Bounds on the magnetization of the ionic Hubbard model on the dimerized chain at n = 3/2

Spin-½ electrons move on an infinite one-dimensional lattice with sites A and B in each cell. Each cell's bonds, with the far end's cell offset in brackets, are of two types:
  α (strong): A–B, with t = 1
  β (weak): B–A(1), with t = 0.7
Each site has two bonds.

  H = −Σ_bonds t T_ij + Σ_sites [U d_i + ε n_i],

with T_ij = Σ_σ (c†_iσ c_jσ + h.c.), n_i = n_i↑ + n_i↓ and d_i = n_i↑ n_i↓. Here U = 6; ε = 0.5 on A; ε = −0.5 on B. There are n = 3/2 electrons per site, or 3 per cell. Let m be twice the total Sᶻ per site, and e(m) the lowest energy per site at that m. How large can m be in a ground state, with and without a field term −b m?

Bounds are rounded outwards (lower ones down, upper ones up), the lines' intercepts down and trial values Φ up. Percentages come from the printed numbers, and the percentage of saturation is rounded up.

Lower bounds come from Anderson's argument. In a symmetry-averaged state equivalent terms have equal means, so one cell of H − μ Σ n_i − 2bSᶻ has the same mean as any cluster operator h with the same total coefficient for each type of term. That mean is at least the lowest level of h over all particle numbers. The coefficients are optimized on the sites A0 B0 A1 B1, and then on A0 B0 A1 B1 A2 B2 A3, there with T_ij and S_i·S_j allowed on further pairs (S_i the spin at i), in 5 s a point. Sites are named by position, so B1 is site B of cell 1. Upper bounds are from matrix-product states of bond dimension up to 56. The gap between the two is given relative to the energy 0.4196 that the lowest trial state gains over uncorrelated sites, filled at random so as to minimize just the on-site terms. These have energy 2.7500.

At m = 1/10, with sites numbered from 1 as listed, the coefficients on four sites, at μ = 6.38 and b = 0.14, round to
  h = −0.65 T_12 − 0.35 T_34 − 0.7 T_23 + 1.62 d_1 + 4.38 d_3 + 5.3 d_2 + 0.7 d_4 − 1.64 n_1 − 4.24 n_3 − 6.14 n_2 − 0.74 n_4 − 0.13 Sᶻ_1 − 0.15 Sᶻ_3 − 0.16 Sᶻ_2 − 0.12 Sᶻ_4.
With 0, 1, 2, … electrons the lowest levels are about 0.00, −6.53, −10.93, −13.00, −13.98, −14.588, −14.605, −14.35, −13.52. The proved minimum gives e ≥ [−14.6049 + 6.38 × 3 + 0.14 × 0.2]/2 ≥ 2.2815. A separate certificate, not shown, has less rounded coefficients, and its own minimum over all particle numbers gives 2.2825.

At m = 1/3, the coefficients on four sites, at μ = 6.38 and b = 0.15, round to
  h = −0.67 T_12 − 0.33 T_34 − 0.7 T_23 + 1.57 d_1 + 4.43 d_3 + 5.5 d_2 + 0.5 d_4 − 1.63 n_1 − 4.25 n_3 − 6.32 n_2 − 0.56 n_4 − 0.13 Sᶻ_1 − 0.17 Sᶻ_3 − 0.2 Sᶻ_2 − 0.1 Sᶻ_4.
The levels are about 0.00, −6.72, −11.11, −13.20, −14.05, −14.585, −14.610, −14.38, −13.52. The proved minimum gives e ≥ [−14.6099 + 6.38 × 3 + 0.15 × 2/3]/2 ≥ 2.3150. A separate certificate with less rounded coefficients gives 2.3156.

The table's other lower bounds, including all those on 7 sites, come from separate certificates that are not shown. Unless stated otherwise, what follows uses the better lower bound in each row. Full polarization is m = 1/2. Each certificate holds at every m, as a line of slope b below e(m).
m | lower bound, 4 sites | lower bound, 7 sites | upper bound | gap | the better bound's line
0 | 2.2692 | 2.3199 | 2.3304 | 2.5% | 2.3199
1/10 | 2.2825 | 2.3230 | 2.3329 | 2.4% | 2.317 + 0.06m
1/6 | 2.2918 | 2.3277 | 2.3369 | 2.2% | 2.314 + 0.082m
1/4 | 2.3035 | 2.3361 | 2.3441 | 1.9% | 2.3048 + 0.125m
3/10 | 2.3108 | 2.3426 | 2.3492 | 1.6% | 2.3021 + 0.135m
1/3 | 2.3156 | 2.3471 | 2.3529 | 1.4% | 2.3017 + 0.136m
1/2 | 2.3404 | 2.3704 | 2.3731 | 0.64% | –
At full polarization any large enough b will do, so no line is listed.

Without a field, no line may lie above a trial energy at the ground state's m. Here the state with m = 0 reaches 2.3304, so m ≤ (2.3304 − 2.3140)/0.082 ≤ 0.20. That is 40% of saturation at most. By convexity and spin reversal e(0) is the minimum, so full polarization costs at least 2.3704 − 2.3304 = 0.04 and at most 2.3731 − 2.3199 = 0.0532 per site. To beat the state with m = 3/10, saturation needs b ≥ (2.3704 − 2.3492)/0.2 ≥ 0.106.

In a field, m minimizes e − bm. A line a + sm and a trial value Φ of e − bm then require a + (s − b)m ≤ Φ.
  At b = 0.02 the state with m = 0 reaches 2.3304, so m ≤ (2.3304 − 2.3048)/(0.125 − 0.02) ≤ 0.25.
  At b = 0.06 the state with m = 1/10 reaches 2.3269, so m ≤ (2.3269 − 2.3021)/(0.135 − 0.06) ≤ 0.34.
  At b = 0.08 the state with m = 1/6 reaches 2.3236, so m ≤ (2.3236 − 2.3021)/(0.135 − 0.08) ≤ 0.40.
  At b = 0.1 the state with m = 1/4 reaches 2.3191, so m ≤ (2.3191 − 2.3017)/(0.136 − 0.1) ≤ 0.49.

Convexity also brackets the field that holds a given m between chords (lower limits under 0.01 are left out):
  m = 1/10: b ≤ (2.3731 − 2.3230)/0.4 ≤ 0.13
  m = 1/6: b ≤ (2.3731 − 2.3277)/(1/3) ≤ 0.14
  m = 1/4: b ≥ (2.3361 − 2.3304)/0.25 ≥ 0.02 and b ≤ (2.3731 − 2.3361)/0.25 ≤ 0.15
  m = 3/10: b ≥ (2.3426 − 2.3329)/0.2 ≥ 0.04 and b ≤ (2.3731 − 2.3426)/0.2 ≤ 0.16
  m = 1/3: b ≥ (2.3471 − 2.3369)/(1/6) ≥ 0.06 and b ≤ (2.3731 − 2.3471)/(1/6) ≤ 0.16